Ground-state bootstrap of an anharmonic well in a magnetic field

A spinless particle of unit mass and charge moves in ℝ², with ħ = 1, in a uniform field B = 0.5 across the plane. H = ½(p − A)² + V, with A = ½B(−y, x) and
  V = −0.5x² + 0.25x⁴ + y² + y⁴ + 2x²y² − 0.25y.
Bound the ground energy E₀ on both sides.

Bounds, including those on V and trial energies, are rounded outwards (lower ones down, upper ones up). Widths, growth factors and percentages come from the printed numbers, and keep two significant digits.

Expanded,
  H = 0.5p_x² + 0.5p_y² − 0.25xp_y + 0.25yp_x + 0.25x⁴ + 2x²y² + y⁴ − 0.46875x² + 1.03125y² − 0.25y.
Means are averaged over the symmetry x → −x with complex conjugation. The equations of motion are
  i[H, x] = p_x + 0.25y
  i[H, y] = p_y − 0.25x
  i[H, p_x] = 0.25p_y − x³ − 4xy² + 0.9375x
  i[H, p_y] = −0.25p_x − 4x²y − 4y³ − 2.0625y + 0.25
and stationarity gives
  O = x: ⟨p_x⟩ + 0.25⟨y⟩ = 0
  O = p_y: (−4⟨p_x⟩ − 64⟨x²y⟩ − 64⟨y³⟩ − 33⟨y⟩ + 4)/16 = 0
  O = xy: ⟨xp_y⟩ + ⟨yp_x⟩ − 0.25⟨x²⟩ + 0.25⟨y²⟩ = 0
  O = xp_x: (16⟨p_x²⟩ + 4⟨xp_y⟩ + 4⟨yp_x⟩ − 16⟨x⁴⟩ − 64⟨x²y²⟩ + 15⟨x²⟩)/16 = 0
  O = yp_y: (16⟨p_y²⟩ − 4⟨xp_y⟩ − 4⟨yp_x⟩ − 64⟨x²y²⟩ − 64⟨y⁴⟩ − 33⟨y²⟩ + 4⟨y⟩)/16 = 0
No operator lowers the ground energy, so ⟨O†[H, O]⟩ ≥ 0:
  O = x − iy: −⟨xp_y⟩ + ⟨yp_x⟩ + 0.25⟨x²⟩ + 0.25⟨y²⟩ + 1 ≥ 0
  O = p_x + ip_y: (−4⟨p_x²⟩ − 4⟨p_y²⟩ + 16⟨x³p_y⟩ − 64⟨x²yp_x⟩ + 64⟨xy²p_y⟩ − 64⟨y³p_x⟩ − 15⟨xp_y⟩ − 33⟨yp_x⟩ + 4⟨p_x⟩ + 56⟨x²⟩ + 128⟨y²⟩ + 9)/16 ≥ 0
  O = p_x − ip_y: (4⟨p_x²⟩ + 4⟨p_y²⟩ − 16⟨x³p_y⟩ + 64⟨x²yp_x⟩ − 64⟨xy²p_y⟩ + 64⟨y³p_x⟩ + 15⟨xp_y⟩ + 33⟨yp_x⟩ − 4⟨p_x⟩ + 56⟨x²⟩ + 128⟨y²⟩ + 9)/16 ≥ 0
  O = p_x − ix: (−32⟨p_x²⟩ + 8⟨xp_y⟩ − 8⟨yp_x⟩ − 32⟨x⁴⟩ − 128⟨x²y²⟩ + 78⟨x²⟩ + 64⟨y²⟩ + 1)/32 ≥ 0
  O = p_y − iy: (−32⟨p_y²⟩ + 8⟨xp_y⟩ − 8⟨yp_x⟩ − 128⟨x²y²⟩ − 128⟨y⁴⟩ + 64⟨x²⟩ + 126⟨y²⟩ + 8⟨y⟩ + 49)/32 ≥ 0
Products of x and p are Weyl-ordered.

The lowest Landau level and V ≥ −0.256, which a sum of squares proves, give E₀ ≥ −0.006. With mixed moments, H equals 0.92 + v†Gv, where the positive pivots of G's Gaussian elimination show that it is a sum of squares:
  v = (ip_y, p_x, y², ixy, x², y, ix, 1), G = [0.5, 0.09, 0.028, 0, 0.014, 1.08, −0.125, −0.051; 0.09, 0.5, 0, −0.05, 0, 0.125, −0.3, 0; 0.028, 0, 1, 0.001, 0.496, 0, −0.004, −0.66; 0, −0.05, 0.001, 1.008, 0, 0.007, −0.001, −0.001; 0.014, 0, 0.496, 0, 0.25, 0.001, −0.0021, −0.331; 1.08, 0.125, 0, 0.007, 0.001, 2.35125, −0.23, −0.072; −0.125, −0.3, −0.004, −0.001, −0.0021, −0.23, 0.19325, 0.0075; −0.051, 0, −0.66, −0.001, −0.331, −0.072, 0.0075, 0.46], pivots ≈ 0.50, 0.48, 1.0, 1.0, 0.0040, 0.0046, 0.0019, 0.019
So E₀ ≥ 0.92.

By themselves, squares O†O with O above weight 2 add nothing, since their leading terms can't cancel. They count in the rows that impose both ⟨O†O⟩ ≥ 0 and ⟨O†[H, O]⟩ ≥ 0. The weights are 1 for x and y and 2 for each momentum. The table has the least and greatest ⟨H⟩ that the constraints allow, for all O up to a weight, from exactly checked semidefinite duals. The width between them is relative to E₀ − min V ≈ 1.57.

constraints | free moments | lower | upper | width | seconds
squares only | 16 | 0.94 | none | — | 0.02
both, weight 2 | 13 | 0.94 | 1.80 | 0.55 | 0.04
both, weight 3 | 27 | 1.3113 | 1.364 | 0.034 | 0.1
both, weight 4 | 43 | 1.315283 | 1.31588 | 3.8×10⁻⁴ | 0.4
both, weight 5 | 70 | 1.31530949 | 1.3153111 | 1.0×10⁻⁶ | 2

A trial state with 46 oscillator states a mode gives E₀ ≤ 1.31530956. With constraints left out at weight 4, each bound's distance from the opposite end of the best interval, [1.31530949, 1.31530956], grows by the factor in brackets:

restriction | lower | upper
momenta appear in no product | 1.305 (×390) | 1.70 (×670)
no product of two momenta | 1.31511 (×7.5) | 1.31627 (×1.7)
no O above weight 2 mixes variables | 1.300 (×580) | 1.383 (×120)
⟨O†[H, O]⟩ ≥ 0 only to weight 3, stationarity kept | 1.3113 (×150) | 1.364 (×85)
⟨O†O⟩ only to weight 3 | 1.3130 (×87) | 1.331 (×28)

With ⟨H⟩ at most the trial state's energy, the constraints bound other means, beside uncertified values.

mean of | certified at weight 4 | an optimum with squares only
L = xp_y − yp_x | [0.03142, 0.03156] | 0.093
x² + y² | [0.69933, 0.69981] | 1.09
y | [0.04198, 0.04218] | 0.031
x² − y² | [0.29131, 0.29192] | 0.64
(x² + y²)² | [0.95341, 0.95393] | 1.29

The trial states (x + iy)ᵐ exp(−(x² + y²)/4v) have energies
  m = 0: 0.25/v + 0.5625v + 5.75v² ≤ 1.497 at v = 0.26
  m = 1: 0.5/v − 0.25 + 1.125v + 17.25v² ≤ 3.096 at v = 0.23
At B = 0, weight 4 and a trial state put the ground energy in [1.297287, 1.297316], so the diamagnetic shift is in [0.0179934, 0.0180226]. Keeping the zero-field state adds B²⟨x² + y²⟩/8 ≈ 0.02200, which is 22% above the shift's upper bound. In other fields, at weight 4:

B | E₀ | ⟨xp_y − yp_x⟩
0.25 | [1.30179, 1.30245] | [0.0156, 0.0159]
0.75 | [1.33758, 1.33813] | [0.0469, 0.0474]
1 | [1.36846, 1.36896] | [0.0625, 0.0632]